Order of two Bloch levels at Γ in a face-centred cubic lattice with space group F4̄3m

A particle in the infinite continuum has H = −∇² + V, with

V = C₁ + 1.5 C₂
C₁ = cos x cos y cos z
C₂ = sin x sin y sin z

Lengths are in units of a/2π and energies of (2πħ/a)²/2m, for a cube of side a. Reciprocal vectors G = (h, j, l) have integer entries that are all even or all odd, and |G|² = h² + j² + l².

At Bloch vector k = (0, 0, 0), sector A is odd under (x, y, z) → (z, y, x) and (z, −y, −x). Sector B is even under (−y, −x, z) and (z, x, y). Bound their lowest levels, E_A and E_B, and Δ = E_B − E_A. “+ cyclic” adds the two images, under x → y → z → x, of all the terms before it in its sum.

Bounds and percentage ranges are rounded outwards (lower limits down, upper ones up). Percentages and bounds on Δ come from the printed numbers.

Term by term V ≥ −(1×1 + 1.5×1) = −2.5, and subdividing the cell proves V ≥ v = −1.51.

Sector A has symmetrized waves of kinetic energy 4, 8, 11, …, of which nine are needed.

function | kinetic energy t | mean square
f₁ = cos 2x − cos 2z | 4 | 1
f₂ = cos 2x cos 2y − cos 2y cos 2z | 8 | 1/2
f₃ = cos 3x cos y cos z − cos x cos y cos 3z | 11 | 1/4
f₄ = sin 3x sin y sin z − sin x sin y sin 3z | 11 | 1/4
f₅ = cos 4x − cos 4z | 16 | 1
f₆ = cos 4x cos 2y − cos 2y cos 4z | 20 | 1/2
f₇ = cos 4x cos 2z − cos 2x cos 4z | 20 | 1/2
f₈ = cos 4x cos 2y cos 2z − cos 2x cos 2y cos 4z | 24 | 1/4
f₉ = sin 4x sin 2y sin 2z − sin 2x sin 2y sin 4z | 24 | 1/4

C₁f₁ = (1/2) f₃
C₂f₁ = (1/2) f₄
Vf₁ = 0.5 f₃ + 0.75 f₄
C₁f₄ = (1/8) f₉
C₂f₄ = (1/8) f₁ − (1/8) f₂ − (1/8) f₅ + (1/8) f₆ + (1/8) f₇ − (1/8) f₈
Vf₄ = 0.1875 f₁ − 0.1875 f₂ − 0.1875 f₅ + 0.1875 f₆ + 0.1875 f₇ − 0.1875 f₈ + 0.125 f₉

So f₁ has energy θ = 4, and squared couplings (after normalization) w₃ = 0.5²/4 = 0.0625 and w₄ = 0.75²/4 = 0.140625. Orthogonal to f₁ and f₄, H ≥ t + v ≥ 8 − 1.51 = 6.49. So E = 3.9685 is a lower bound if the Schur complement of H − E on f₁ and f₄ is nonnegative. Each other function lowers that by at most the product of its couplings over t + v − E, which leaves [[a, b], [b, c]], with
a = 0.0315 − 0.0625/5.5215 ≥ 0.02018
c = 1.757875 − (9/512)/2.5215 − (9/256)/10.5215 − (9/256)/14.5215 − (13/1024)/18.5215 ≥ 1.74445
b = 0.1875
As a > 0 and ac ≥ b², E_A ≥ 3.9685. From above, f₁ + u f₄ has energy (4 + 0.375 u + 2.75 u²)/(1 + 0.25 u²), and u = −0.11 gives E_A ≤ 3.9800.

Sector B starts at t = 0, 3, 3, …, of which seven are needed.

function | t | mean square
g₁ = 1 | 0 | 1
g₂ = cos x cos y cos z | 3 | 1/8
g₃ = sin x sin y sin z | 3 | 1/8
g₄ = cos 2x + cos 2y + cos 2z | 4 | 3/2
g₅ = cos(2x + 2y) + cos(2x − 2y) + cyclic | 8 | 3
g₆ = cos 2x cos 2y cos 2z | 12 | 1/8
g₇ = sin 2x sin 2y sin 2z | 12 | 1/8

C₁g₁ = g₂
C₂g₁ = g₃
Vg₁ = g₂ + 1.5 g₃
C₁g₃ = (1/8) g₇
C₂g₃ = (1/8) g₁ − (1/8) g₄ + (1/16) g₅ − (1/8) g₆
Vg₃ = 0.1875 g₁ − 0.1875 g₄ + 0.09375 g₅ − 0.1875 g₆ + 0.125 g₇

Here θ = 0, and w₂ = 1²/8 = 0.125 and w₃ = 1.5²/8 = 0.28125. Keeping g₁ and g₃, with E = −0.17 below 3 − 1.51:
a = 0.17 − 0.125/1.66 ≥ 0.0946
c = 0.39625 − (27/512)/2.66 − (27/1024)/6.66 − (13/2048)/10.66 ≥ 0.3718
b = 0.1875
As a > 0 and ac ≥ b², E_B ≥ −0.17. From above, g₁ + u g₃ has energy (0.375 u + 0.375 u²)/(1 + 0.125 u²), and u = −0.49 gives E_B ≤ −0.090.

So far −4.15 ≤ Δ ≤ −4.0585, which already puts B lower. Now let P project on a sector's n functions of least kinetic energy, listed above or not. Ritz's upper bound ignores the rest. Schur's lower bound keeps the couplings to them, but lowers V to −1.51 among them. Aronszajn's lowers W = V + 1.51 ≥ 0 to WP(PWP)⁻¹PW, and also bounds the second level, which Temple's inequality needs.

sector | n | Ritz (upper) | Schur | Aronszajn | Temple | (upper − best lower)/splitting | time
A | 1 | 4.000 | 3.963 | 3.964 | 3.918 | 0.88% | 4 ms
A | 4 | 3.971087 | 3.971005 | 3.971006 | 3.970793 | 0.0020% | 4 ms
A | 10 | 3.971024 | 3.971012 | 3.971012 | 3.970970 | 0.00029% | 5 ms
B | 1 | 0.00 | −0.24 | −0.21 | −0.28 | 5.1% | 5 ms
B | 3 | −0.1298 | −0.1334 | −0.1330 | −0.1375 | 0.078% | 5 ms
B | 7 | −0.13225 | −0.13246 | −0.13246 | −0.13304 | 0.0051% | 5 ms
B | 19 | −0.13243052 | −0.13243053 | −0.13243053 | −0.13243053 | 2.4×10⁻⁷% | 6 ms

Hence −4.10345453 ≤ Δ ≤ −4.10344252, and B is lower. Among all the levels at this k (uncertified), E_A is shared by bands 10 and 11 and E_B is band 1.

First-order perturbation theory gives Δ = −4. Second order gives 4 − 0.203125/7 ≈ 3.9709821 for A, which is provably too low, by 0.00072% to 0.0011% of |Δ|. For B it gives 0 − 0.40625/3 ≈ −0.1354167, which is provably too low, by about 0.073% of |Δ|.

Against E_B ≈ −0.1324305, at n = 7 the Ritz value, −0.1322563, is 0.0001742 too high and the Schur bound, −0.1324544, is 0.0000239 too low. The omitted part of the state has mean kinetic energy 12.05 and mean potential −0.1 (uncertified), where the bound assumes −1.51. Giving every omitted function the least of their kinetic energies, 12, makes the Schur bound −0.1324551, which changes its error by under 5%. Using the floor −2.5 instead makes the Schur bound −0.1324748, which multiplies its error by 1.9.